Ten impenetrable particles of unequal masses

Point particles of masses 3, 4, 2, 3, 4, 4, 2, 4, 4 and 4 keep that order in a hard box of length 1. H = −Σ(1/mᵢ)∂ᵢ², and ψ vanishes at every contact, so this is a billiard in a 10-simplex. Bound its ground energy E, in units of π².

Bounds are rounded outwards (lower ones down, upper ones up). Percentages come from the printed bounds.

Equal masses m are free fermions with E = 385/m, and adding mass lowers E, so 385/4 ≤ E ≤ 385/2.

Let s₀, …, s₁₀ be the gaps. Their product φ is positive, and its local energy Hφ/φ, whose minimum is a lower bound (Barta), is 2/(3s₀s₁) + 1/(2s₁s₂) + 1/(s₂s₃) + 2/(3s₃s₄) + 1/(2s₄s₅) + 1/(2s₅s₆) + 1/(s₆s₇) + 1/(2s₇s₈) + 1/(2s₈s₉) + 1/(2s₉s₁₀). Apply AM–GM with the weights (8, 4, 8, 5, 5, 5, 8, 5, 5, 7)/60. The resulting monomial is least at s = (8, 12, 12, 13, 10, 10, 13, 13, 10, 12, 7)/120, so π²E ≥ 8×60³/(7⁷·8⁸·10³⁰·12³⁶·13³⁹·15⁵·16²⁰·20²⁰·24⁸·28⁷)^(1/60), or E ≥ 73.57.

Dropping the kinetic energy of every (k + 1)-th particle turns it into a wall that may stand anywhere. A block between walls costs e/length², and by Hölder the blocks together cost at least (Σ∛e)³. Unequal blocks are triangles and tetrahedra, certified by finite elements. Their e and all cube roots are rounded down.

k | frozen particles | blocks' masses and e | cost
1 | 1, 3, 5, 7, 9 | (4) 1/4; (3) 1/3; (4) 1/4; (4) 1/4; (4) 1/4 | (0.629 + 0.693 + 0.629 + 0.629 + 0.629)³ ≥ 33.04
1 | 2, 4, 6, 8, 10 | (3) 1/3; (2) 1/2; (4) 1/4; (2) 1/2; (4) 1/4 | (0.693 + 0.793 + 0.629 + 0.793 + 0.629)³ ≥ 44.24
2 | 1, 4, 7, 10 | (4, 2) 1.821; (4, 4) 5/4; (4, 4) 5/4 | (1.221 + 1.077 + 1.077)³ ≥ 38.44
2 | 2, 5, 8 | (3) 1/3; (2, 3) 2.062; (4, 2) 1.821; (4, 4) 5/4 | (0.693 + 1.272 + 1.221 + 1.077)³ ≥ 77.47
2 | 3, 6, 9 | (3, 4) 1.450; (3, 4) 1.450; (2, 4) 1.821; (4) 1/4 | (1.131 + 1.131 + 1.221 + 0.629)³ ≥ 69.52
3 | 1, 5, 9 | (4, 2, 3) 4.873; (4, 2, 4) 4.446; (4) 1/4 | (1.695 + 1.644 + 0.629)³ ≥ 62.47
3 | 2, 6, 10 | (3) 1/3; (2, 3, 4) 4.953; (2, 4, 4) 4.581 | (0.693 + 1.704 + 1.660)³ ≥ 66.77
3 | 3, 7 | (3, 4) 1.450; (3, 4, 4) 3.888; (4, 4, 4) 7/2 | (1.131 + 1.572 + 1.518)³ ≥ 75.20
3 | 4, 8 | (3, 4, 2) 5.043; (4, 4, 2) 4.581; (4, 4) 5/4 | (1.714 + 1.660 + 1.077)³ ≥ 88.18

Each particle moves in k of its k + 1 rows, so E ≥ 33.04 + 44.24 ≥ 77.28, E ≥ (38.44 + 77.47 + 69.52)/2 ≥ 92.71 and E ≥ (62.47 + 66.77 + 75.20 + 88.18)/3 ≥ 97.54. From above, try Πsᵃ, with a power a for each gap.

gap | adjacent Σ1/m | a | Σ(1/m)/(2a − 1) | mean s
s₀ | 1/3 | 5/4 | 2/9 | 3.5/45 = 0.078
s₁ | 1/3 + 1/4 = 7/12 | 3/2 | 7/24 | 4/45 = 0.089
s₂ | 1/4 + 1/2 = 3/4 | 7/4 | 3/10 | 4.5/45 = 0.100
s₃ | 1/2 + 1/3 = 5/6 | 7/4 | 1/3 | 4.5/45 = 0.100
s₄ | 1/3 + 1/4 = 7/12 | 3/2 | 7/24 | 4/45 = 0.089
s₅ | 1/4 + 1/4 = 1/2 | 3/2 | 1/4 | 4/45 = 0.089
s₆ | 1/4 + 1/2 = 3/4 | 7/4 | 3/10 | 4.5/45 = 0.100
s₇ | 1/2 + 1/4 = 3/4 | 7/4 | 3/10 | 4.5/45 = 0.100
s₈ | 1/4 + 1/4 = 1/2 | 3/2 | 1/4 | 4/45 = 0.089
s₉ | 1/4 + 1/4 = 1/2 | 3/2 | 1/4 | 4/45 = 0.089
s₁₀ | 1/4 | 5/4 | 1/6 | 3.5/45 = 0.078

With Σ(2a + 1) = 45 and the fourth column's sum, Dirichlet's integral gives π²E ≤ 44×43×(133/45)/4. A polynomial factor improves on it:

degree | terms | E ≤ | excess over 97.54 | time
0 | 1 | 141.7 | 45% | 6 ms
1 | 11 | 140.9 | 44% | 7 ms
2 | 66 | 131.0 | 34% | 20 ms
3 | 286 | 128.4 | 32% | 0.2 s

So 97.54 ≤ E ≤ 128.4, where the lower bound is that of k = 3. The last trial state has the mean gaps (0.076, 0.092, 0.101, 0.105, 0.093, 0.088, 0.101, 0.101, 0.087, 0.087, 0.069).